Cutting a C₂₀H₁₄ non-Kekulé diradical with four hexagons into fragments: lower bounds in the Hubbard model

The molecule is C₂₀H₁₄, with the SMILES [CH2]c1cc([CH2])c2c3ccccc3c3ccccc3c2c1. Its 20 carbons, numbered in that order, have one π orbital each, and the 23 bonds are 1–2–3–4–5, 6–7–…–20, 2–20, 4–6, 6–19, 7–12 and 13–18. The Hamiltonian is H = −t Σ hᵢⱼ + U Σ nᵢ↑nᵢ↓, where hᵢⱼ = Σσ (c†ᵢσ cⱼσ + h.c.) hops along a bond. Here t = 1 and U = 3, so energies are in units of t.

We bound E₀, the lowest energy of this finite lattice model with 20 π electrons, using interacting pieces of at most six atoms.

Bounds are rounded outwards (lower ones down, upper ones up), unless marked “about”. Gaps and percentages come from the printed numbers.

From above, the best determinant found, with Sᶻ = 1, gives −13.310 and a matrix-product state of bond dimension 300 gives E₀ ≤ −15.244, with a hopping energy of −23.9. For a lower bound, put xᵢ = nᵢ − 1 and qᵢ = xᵢ²/2. Since Σxᵢ = 0, the on-site terms equal 3Σqᵢ. If H is cut into pieces, E₀ is at least the sum of their lowest eigenvalues, each taken over all electron numbers N and spins S (Anderson's bound).

Start with the stars (an atom and its neighbours). A piece that lies inside a larger one is dropped. Each term is shared equally among those of the 18 pieces that contain it. Like pieces share a row.

piece | how many | N, S | energy ≥
−h₁₂ − (1/2)(h₂₃ + h₂,₂₀) + 3q₁ + q₂ + q₃ + q₂₀ | 1 | 4, 1 | −1.6035
−(1/2)(h₂₃ + h₃₄) + q₂ + q₃ + q₄ | 5 | 3, 1/2 | −0.9101
−(1/2)(h₂,₂₀ + h₁₉,₂₀) + q₂ + q₂₀ + (3/4)q₁₉ | 5 | 3, 1/2 | −0.9389
−(1/2)(h₃₄ + h₄₆) − h₄₅ + q₃ + q₄ + 3q₅ + (3/4)q₆ | 1 | 4, 1 | −1.6183
−(1/2)(h₄₆ + h₆₇ + h₆,₁₉) + q₄ + (3/4)(q₆ + q₇ + q₁₉) | 6 | 4, 1 | −1.2667

So E₀ ≥ −1.6035 − 5×0.9101 − 5×0.9389 − 1.6183 − 6×1.2667 = −20.0670. The pieces' ground states disagree: ⟨h₃₄⟩ is 0.79 in {3, 4, 5, 6} but 1.30 in {2, 3, 4} (the trial state has 1.02), and ⟨q₆⟩ is 0.063 in {3, 4, 5, 6} but 0.202 in {4, 6, 7, 19} (the trial state has 0.158). Moving a little of a term to the piece where it contributes the higher energy raises the sum.

The next table tunes the shares, then adds a free-electron piece that spans the whole graph (its minimum is −Σ|one-electron levels|), and then lets overlapping pieces trade terms Sᵢ·Sⱼ, xᵢxⱼ and longer hops that cancel in the sum. A linking piece is a bond that those rings miss, with its neighbours if that makes at most six.

pieces | how many | atoms in each | equal | tuned | free piece | trades | gap/hopping energy | seconds
bonds | 23 | 2 | −33.49 | −33.39 | −23.54 | −23.54 | 35% | 3.3
stars | 18 | 3–4 | −20.07 | −17.89 | −17.89 | −17.81 | 11% | 4.8
connected triples | 34 | 3 | −22.44 | −20.98 | −19.71 | −19.65 | 18% | 11
hexagons with linking pieces | 6 | 4–6 | −19.50 | −18.82 | −18.06 | −17.84 | 11% | 9.5
connected sets of four | 58 | 4 | −22.54 | −17.66 | −17.66 | −17.04 | 7.5% | 94
bonds with all their neighbours | 21 | 4–6 | −19.85 | −17.26 | −17.26 | −16.44 | 5.0% | 70

For the bonds with all their neighbours, the three steps remove 56%, 0% and 18% of the equal shares' gap. The stars end above the hexagons with linking pieces, although the latter have up to six atoms. Without the free piece, the tuned bonds do worse than simply dropping U, which gives about −26.78.

Here is a whole certificate on the stars, with the shares from the column “tuned” rounded. A piece's slack is its mean in the trial state less its bound.

piece | copies | N, S | energy ≥ | slack
−h₁₂ − 0.9h₂₃ − 0.8h₂,₂₀ + 3(q₁ + q₂) + 0.8q₃ + 0.3q₂₀ | 1 | 4, 1 | −2.030 | 0.187
−0.1(h₂₃ + h₃₄) + 1.1q₃ | 1 | tie, 2 to 4 electrons | −0.120 | 0.059
−0.2(h₂,₂₀ + h₁₉,₂₀) + 1.4q₂₀ | 1 | tie, 2 to 4 electrons | −0.316 | 0.091
−0.9h₃₄ − h₄₅ − 0.6h₄₆ + 1.1q₃ + 3(q₄ + q₅) − 0.2q₆ | 1 | 3, 1/2 or 5, 1/2 | −1.848 | 0.172
−0.4(h₄₆ + h₆₇ + h₆,₁₉) + 3q₆ | 1 | tie, 2 to 6 electrons | −0.826 | 0.204
−0.6h₆₇ − 0.7h₇₈ − 0.5h₇,₁₂ + 0.1q₆ + 3.1q₇ + 0.3q₈ | 1 | 4, 1 | −1.405 | 0.233
−0.6h₆,₁₉ − 0.5h₁₈,₁₉ − 0.8h₁₉,₂₀ + 0.1q₆ + 3q₁₉ + 1.3q₂₀ | 1 | 4, 1 | −1.420 | 0.232
−0.3h₇₈ − 0.4h₈₉ − 0.1q₇ + 2q₈ + 0.3q₉ | 1 | 2, 0 or 4, 0 | −0.594 | 0.103
−0.5(h₇,₁₂ + h₁₂,₁₃) − 0.6h₁₁,₁₂ + 0.3q₁₁ + 3.1q₁₂ | 1 | tie, 3 to 5 electrons | −1.194 | 0.202
−0.6h₈₉ − 0.5h₉,₁₀ + 0.7q₈ + 2.9q₉ − 0.2q₁₀ | 1 | 2, 0 or 4, 0 | −0.925 | 0.128
−0.5h₉,₁₀ − 0.6h₁₀,₁₁ − 0.2q₉ + 2.9q₁₀ + 0.6q₁₁ | 1 | 2, 0 or 4, 0 | −0.942 | 0.135
−0.4(h₁₀,₁₁ + h₁₁,₁₂) + 0.3q₁₀ + 2.1q₁₁ − 0.1q₁₂ | 1 | 3, 1/2 | −0.694 | 0.109
−0.5(h₁₂,₁₃ + h₁₃,₁₈) − 0.7h₁₃,₁₄ + 3.1q₁₃ + 0.3q₁₄ | 1 | tie, 3 to 5 electrons | −1.315 | 0.208
−0.3h₁₃,₁₄ − 0.4h₁₄,₁₅ − 0.1q₁₃ + 2.1q₁₄ + 0.3q₁₅ | 1 | 2, 0 or 4, 0 | −0.581 | 0.104
−0.5(h₁₃,₁₈ + h₁₈,₁₉) − 0.7h₁₇,₁₈ + 0.3q₁₇ + 3.1q₁₈ | 1 | tie, 3 to 5 electrons | −1.315 | 0.213
−0.6h₁₄,₁₅ − 0.5h₁₅,₁₆ + 0.6q₁₄ + 2.9q₁₅ − 0.2q₁₆ | 1 | 2, 0 or 4, 0 | −0.942 | 0.130
−0.5h₁₅,₁₆ − 0.6h₁₆,₁₇ − 0.2q₁₅ + 2.9q₁₆ + 0.6q₁₇ | 1 | 2, 0 or 4, 0 | −0.942 | 0.131
−0.4h₁₆,₁₇ − 0.3h₁₇,₁₈ + 0.3q₁₆ + 2.1q₁₇ − 0.1q₁₈ | 1 | 2, 0 or 4, 0 | −0.581 | 0.103

So E₀ ≥ −2.030 − 0.120 − 0.316 − 1.848 − 0.826 − 1.405 − 1.420 − 0.594 − 1.194 − 0.925 − 0.942 − 0.694 − 1.315 − 0.581 − 1.315 − 0.942 − 0.942 − 0.581 = −17.990. The slacks add up to 2.744, which is this certificate's gap up to rounding, and 8% of that lies in the piece on {6, 7, 8, 12}. The best entry in the table of all the cuts gives −16.44 ≤ E₀ ≤ −15.244.